Relaxation rate of a birth–death process with cooperatively repressed production

A count n = 0, 1, 2, … rises by one at rate b(n) = 2n/(n + 6) + 100/(n² + 25) (saturating self-activation + cooperatively repressed production) and falls by one at rate d(n) = 0.5n (decay). Bound the generator's gap Δ, with no cut-off on n.

Bounds are rounded outwards (lower ones down, upper ones up), and the constant B in Hardy's inequality is rounded up. Percentages come from the printed bounds.

For any observable f, the differences f(n+1) − f(n) decay under a tridiagonal matrix whose row n is −d(n), a(n) = b(n) + d(n+1), −b(n+1). Constants drop out, so its lowest level is Δ. A positive trial vector with successive ratios v(n) gives Chen's Barta-type bound Δ ≥ inf κ(n), κ = a(n) − d(n)/v(n−1) − b(n+1)v(n).
With v = 1, κ = (n⁶ + 15n⁵ + 95n⁴ + 1149n³ + 7618n² + 28750n + 20100)/[2(n + 7)(n + 6)(n² + 2n + 26)(n² + 25)], and runs 67/182, 0.684, 0.840, 0.869, 0.830, 0.770, …. Its least value is at n = 0, so Δ ≥ 67/182.

From π(n+1)/π(n) = b(n)/d(n+1), the equilibrium π runs 0.0010, 0.0080, 0.033, 0.087, 0.157, 0.203, 0.197, 0.149, 0.090, 0.045, 0.019, 0.0073, 0.0024, …, with median 6. Hardy's inequality gives Δ ≥ 1/(4B), where B is the largest product of a tail's probability and the resistance Σ1/(πb) between it and the median. From the unrounded π, the largest on each side are 0.286 × 3.66 for n ≤ 4 and 0.166 × 4.70 for n ≥ 8. So Δ ≥ 1/(4 × 1.05) ≥ 0.238.

To force κ ≥ x, take p(n) = b(n+1)v(n) from the pivots p(n) = a(n) − x − b(n)d(n)/p(n−1). Long values of b, d and a are shown to five digits, but used unrounded:
n | b | d | a | p at x = 0.73, rounded down | at 0.74, up
0 | 4 | 0 | 4.5 | 3.77 | 3.76
1 | 376/91 | 0.5 | 467/91 | 3.853 | 3.843
2 | 229/58 | 1 | 158/29 | 3.693 | 3.681
3 | 184/51 | 1.5 | 286/51 | 3.412 | 3.398
4 | 664/205 | 2 | 2353/410 | 3.11 | 3.093
5 | 32/11 | 2.5 | 65/11 | 2.84 | 2.818
6 | 161/61 | 3 | 749/122 | 2.621 | 2.59
7 | 1168/481 | 3.5 | 3092/481 | 2.455 | 2.407
8 | 1412/623 | 4 | 6.7665 | 2.343 | 2.261
9 | 568/265 | 4.5 | 1893/265 | 2.296 | 2.138
10 | 2.05 | 5 | 7.55 | 2.355 | 2.016
11 | 1.9790 | 5.5 | 7.9790 | 2.627 | 1.84
12 | 976/507 | 6 | 8.4250 | – | 1.408
13 | 1.8839 | 6.5 | 8.8839 | – | −0.553
As p(11) ≥ (4/3)b(12), continue with v = 4/3. Then κ(12 + j) − 0.73 ≥ (75j⁷ + 6887j⁶ + 272319j⁵ + 5986973j⁴ + 78644228j³ + 613604430j² + 2612329184j + 4596373944)/[600(j + 19)(j + 18)(j² + 26j + 194)(j² + 24j + 169)] ≥ 0, so Δ ≥ 0.73. The pivot −0.553 shows that a finite block has a level at or below 0.74, so Δ ≤ 0.74.

The same two tests, with x optimized:
pivots kept | tail v | Δ ≥ | Δ ≤ | width over the best upper bound | seconds
3 | 21/20 | 0.657 | 2.63 | 267% | 0.3
5 | 21/20 | 0.705 | 1.68 | 132% | 0.3
8 | 11/10 | 0.722 | 0.967 | 33% | 0.4
10 | 11/10 | 0.7329 | 0.801 | 9.2% | 0.3
13 | 21/20 | 0.737915 | 0.7423 | 0.59% | 0.3
15 | 21/20 | 0.737935 | 0.73837 | 0.059% | 0.4
18 | 21/20 | 0.737941 | 0.737948 | <0.001% | 0.3

So 0.737941 ≤ Δ ≤ 0.737948, a width of under 0.001% of the upper bound. Hardy reaches 32% of that bound, and v = 1 reaches 50%. The test function n has ⟨b⟩/Var n ≈ 2.82/3.80, about 1.01 times that bound (uncertified).